A lower bound on the ¹D energy of Zr³⁴⁺ from three moments of the distance between electrons

In Zr³⁴⁺, N = 6 electrons move around a fixed nucleus of charge Z = 40. In atomic units their nonrelativistic Hamiltonian is H = Σ h_i + Σ 1/r_ij, with h = −½∇² − Z/r and the second sum over the 15 pairs. We bound E, the lowest energy with total spin S = 0, orbital angular momentum L = 2 and even parity, in the continuum and not just in a basis set. H conserves those and the z components of S and L, so we fix them all. States and levels of H always mean those of this sector. Working is shown rounded, but the final bounds have been verified in interval arithmetic from the exact integrals. Bounds on E are rounded outwards, and the windows between them come from the printed numbers. Some other working uses unrounded values, so its last digits may not match, and a number printed as zero may only be small.

Shells and pairs
The levels of h are −Z²/2n², which is −800 for the K shell (1s) and −200 for the L shell (2s and 2p). Call everything orthogonal to them external, or X. There h ≥ −Z²/18 = −88.9. The lowest occupation of the shells is K²L⁴, with a one-electron energy of −(3/2)Z² = −2400. It has two ¹D terms, from the configurations A = 1s² 2s² 2p² and B = 1s² 2p⁴.

The mean of any function of r₁₂ in a pair state is a combination of the direct and exchange radial integrals F^k and G^k of its k-th Legendre component. For Z = 1 these are:
integral | r₁₂ | 1/r₁₂ | 1/r₁₂²
F⁰(1s,1s) | 35/16 | 5/8 | 2/3
F⁰(1s,2s) | 1007/162 | 17/81 | 0.09007
G⁰(1s,2s) | −896/19683 | 16/729 | 512/10935
F⁰(1s,2p) | 2549/486 | 59/243 | 0.08833
G¹(1s,2p) | −896/2187 | 112/2187 | 256/3645
F⁰(2s,2s) | 2167/256 | 77/512 | 4/105
F⁰(2s,2p) | 2001/256 | 83/512 | 17/420
G¹(2s,2p) | −837/256 | 45/512 | 3/56
F⁰(2p,2p) | 1815/256 | 93/512 | 11/210
F²(2p,2p) | −165/256 | 45/512 | 2/21

They scale as 1/Z, Z and Z². Here are the pair states at Z = 40, with the mean number of pairs that the ¹D terms have in each.
pair | number in A | number in B | integrals | ⟨r₁₂⟩ | ⟨1/r₁₂⟩ | ⟨1/r₁₂²⟩
1s² ¹S | 1 | 1 | F⁰ | 0.05469 | 25.00 | 1067
1s2s ¹S | 1 | 0 | F⁰ + G⁰ | 0.1543 | 9.273 | 219.0
1s2s ³S | 3 | 0 | F⁰ − G⁰ | 0.1565 | 7.517 | 69.19
1s2p ¹P° | 1 | 2 | F⁰ + (1/3)G¹ | 0.1277 | 10.39 | 178.8
1s2p ³P° | 3 | 6 | F⁰ − (1/3)G¹ | 0.1345 | 9.029 | 103.9
2s² ¹S | 1 | 0 | F⁰ | 0.2116 | 6.016 | 60.95
2s2p ¹P° | 1 | 0 | F⁰ + (1/3)G¹ | 0.1682 | 7.656 | 93.33
2s2p ³P° | 3 | 0 | F⁰ − (1/3)G¹ | 0.2227 | 5.312 | 36.19
2p² ¹S | 0 | 1/3 | F⁰ + (2/5)F² | 0.1708 | 8.672 | 144.8
2p² ³P | 0 | 3 | F⁰ − (1/5)F² | 0.1805 | 6.562 | 53.33
2p² ¹D | 1 | 8/3 | F⁰ + (1/25)F² | 0.1766 | 7.406 | 89.90
The pairs 2s² ¹S and 2p² ¹S have the same symmetry. The element between them, −G¹(2s,2p)/√3, is 0.04719 for r₁₂, −2.030 for 1/r₁₂ and −49.49 for 1/r₁₂². That is all that connects A and B, with a factor √3/3.

The upper bound
Summed over the pairs, the repulsion is 25.00 + 9.273 + 3·7.517 + 10.39 + 3·9.029 + 6.016 + 7.656 + 3·5.312 + 7.406 = 131.3 in A, likewise 142.3 in B, and −1.2 between them. The lower eigenvalue of that matrix is 131.2, so the hydrogenic state has the energy −2268.8. With Z − q in place of Z in its orbitals, it has −(3/2)(Z² − q²) + 3.280(Z − q). That is least at q = 1.09, and gives E ≤ −2270.5. Hydrogenic orbitals with the separate charges 39.7 for 1s, 38.4 for 2s and 37.4 for 2p, made orthogonal in order of n, give E ≤ −2271.5 from A alone.

A first lower bound
Bazley's inequality says that 1/r₁₂ ≥ Π(Π r₁₂ Π)⁻¹Π for any projector Π on pair states. For each pair we may choose Π according to where the other electrons are, since that commutes with everything that acts on the pair. Take Π to project on the KK, KL or LL pair states, whichever makes the number of K electrons 2. The resulting Hamiltonian conserves the occupation of the shells. With two K electrons, each pair within the K and L shells keeps a repulsion of 1/⟨r₁₂⟩. The exception is 2s² ¹S with 2p² ¹S, whose 2 × 2 matrix has to be inverted. That gives them 5.036 and 6.239, with −1.391 between them. All other pairs keep nothing.

In K²L⁴ the repulsion kept is 18.29 + 6.482 + 3·6.388 + 7.830 + 3·7.433 + 5.036 + 5.947 + 3·4.491 + 5.662 = 104.2 in A, likewise 112.3 in B, and −0.8 between them. The lower eigenvalue of that matrix is 104.1, which gives an energy of −2295.9. In K²L³X, the K and L electrons must have spin 1/2. Of such terms, 1s² 2s² 2p with 1s² 2p³ ²P° keeps the least repulsion, 18.29 + 6.482 + 3·6.388 + (1/2)·7.830 + (3/2)·7.433 + 5.036 + (1/2)·5.947 + (3/2)·4.491 = 73.7 in 1s² 2s² 2p, likewise 80.7 in 1s² 2p³, and −1.1 between them. The lower eigenvalue of that matrix is 73.6. In the same way, each other occupation that occurs in the sector has a floor under its energy.
occupation | one-electron energy ≥ | lowest term | repulsion kept | floor
K²L³X | −2288.9 | 1s² 2s² 2p with 1s² 2p³ ²P° | 73.6 | −2215.3
K²L²X² | −2177.8 | 1s² 2s² with 1s² 2p² ¹S | 48.6 | −2129.1
KL⁵ | −1800.0 | – | 0 | −1800.0
KL⁴X | −1688.9 | – | 0 | −1688.9
KL³X² | −1577.8 | – | 0 | −1577.8
L⁶ | −1200.0 | – | 0 | −1200.0
L⁵X | −1088.9 | – | 0 | −1088.9
L⁴X² | −977.8 | – | 0 | −977.8
Of the remaining occupations that symmetry doesn't rule out, K²LX³ has the lowest floor, −2035.6.
Every floor is higher, so E ≥ −2295.9.

Spending the spare energy
The other occupations have energy to spare, and we can trade it for more repulsion in the lowest one. Write V = 1/r₁₂, W = Π(Π r₁₂ Π)⁻¹Π and Q = 1 − Π. Bazley's inequality loses Δ = ΠVΠ − W. For any operator Y, expanding (1 − r₁₂Y)†V(1 − r₁₂Y) ≥ 0 gives V ≥ Y + Y† − Y†r₁₂Y. With Y = (1 − τ)W + τVΠ, that is V ≥ ΠVΠ − (1 − τ)²Δ + τ(QVΠ + ΠVQ). The last term takes the pair out of Π, and we remove it by completing a square with any κ > 0:
V ≥ ΠVΠ − (1 − τ)²Δ − τ²σ²/κ − κQ, where σ² = ΠV²Π − (ΠVΠ)².
The best τ is Δκ/(Δκ + σ²), which recovers τΔ. In return, a pair that is outside Π now attracts with strength κ. We use this only where the other electrons' shells are those of K²L⁴ less a pair in Π, with its own κ and τ for KK, KL and LL pairs, and keep Bazley's inequality elsewhere.

For example, 1s2p ³P° has Δ = 9.029 − 1/0.1345 = 1.60 and σ² = 103.9 − 9.029² = 22.3. For small κ a class of pairs recovers about κΔ²/σ². Summed over the pairs:
pairs | Δ | σ² | Δ²/σ² in A
KK | 6.71 | 442 | 0.10
KL | 13.5 in A, 14.7 in B | 309 in A, 276 in B | 0.59
LL | 6.90 in A, 8.53 in B, −0.369 between | 114 in A, 146 in B, −11.4 between | 0.42

Each other occupation pays for every pair whose removal leaves the same shells as removing a pair from K²L⁴. Its spare energy, the height of its floor above −2295.9, has to cover both that payment and the gain in the bound.
occupation | spare energy | payment
K²L³X | 80.6 | 2κ_KL + 3κ_LL
K²L²X² | 166.8 | κ_LL
KL⁵ | 495.9 | 5κ_KK + 10κ_KL
KL⁴X | 607.0 | κ_KK + 4κ_KL
KL³X² | 718.1 | κ_KL
L⁶ | 1096 | 15κ_KK
L⁵X | 1207 | 5κ_KK
L⁴X² | 1318 | κ_KK

The occupation with the least to spare for each payment is K²L³X. A unit of its spare energy buys at first 0.59/2 = 0.30 from KL pairs or 0.42/3 = 0.14 from LL pairs. It pays nothing for KK pairs, so only the other occupations limit κ_KK. We optimize the prices in several forms, to two digits, and note which occupation has the least left over.
form | κ_KK | κ_KL | κ_LL | least left over | gain
all equal | 14 | 14 | 14 | K²L³X | 9.5
only KK pairs | 72 | 0 | 0 | L⁶ | 3.5
only KK and KL pairs | 29 | 34 | 0 | KL⁵ | 10.2
only KK and LL pairs | 72 | 0 | 24 | K²L³X | 7.6
all free | 57 | 19 | 9.7 | K²L³X | 11.8

The proof
KK pairs: σ²/κ is 442/57 = 7.75, so take τ = 0.46 ≈ 6.71/(6.71 + 7.75). The loss is 0.54²·6.71 + 0.46²·7.75 = 3.60.
KL pairs: σ²/κ is 309/19 = 16.3, so take τ = 0.45 ≈ 13.5/(13.5 + 16.3). The loss is 0.55²·13.5 + 0.45²·16.3 = 7.38 in A, 7.38 in B.
LL pairs: σ²/κ is 114/9.7 = 11.8, so take τ = 0.37 ≈ 6.90/(6.90 + 11.8). The loss is 0.63²·6.90 + 0.37²·11.8 = 4.35 in A, 5.45 in B, −0.307 between.
So K²L⁴ keeps a repulsion of 116.0 in A, 125.9 in B and −0.9 between them, with the lower eigenvalue 115.9, for an energy of −2284.1. After paying, the lowest other floors are −2215.3 − 2·19 − 3·9.7 = −2282.4 for K²L³X, −1800.0 − 5·57 − 10·19 = −2275.0 for KL⁵ and −2129.1 − 9.7 = −2138.8 for K²L²X².

Result
−2284.1 ≤ E ≤ −2271.5. The window of 12.6 is 9.6% of the hydrogenic state's repulsion, where Bazley's inequality alone left 24.4.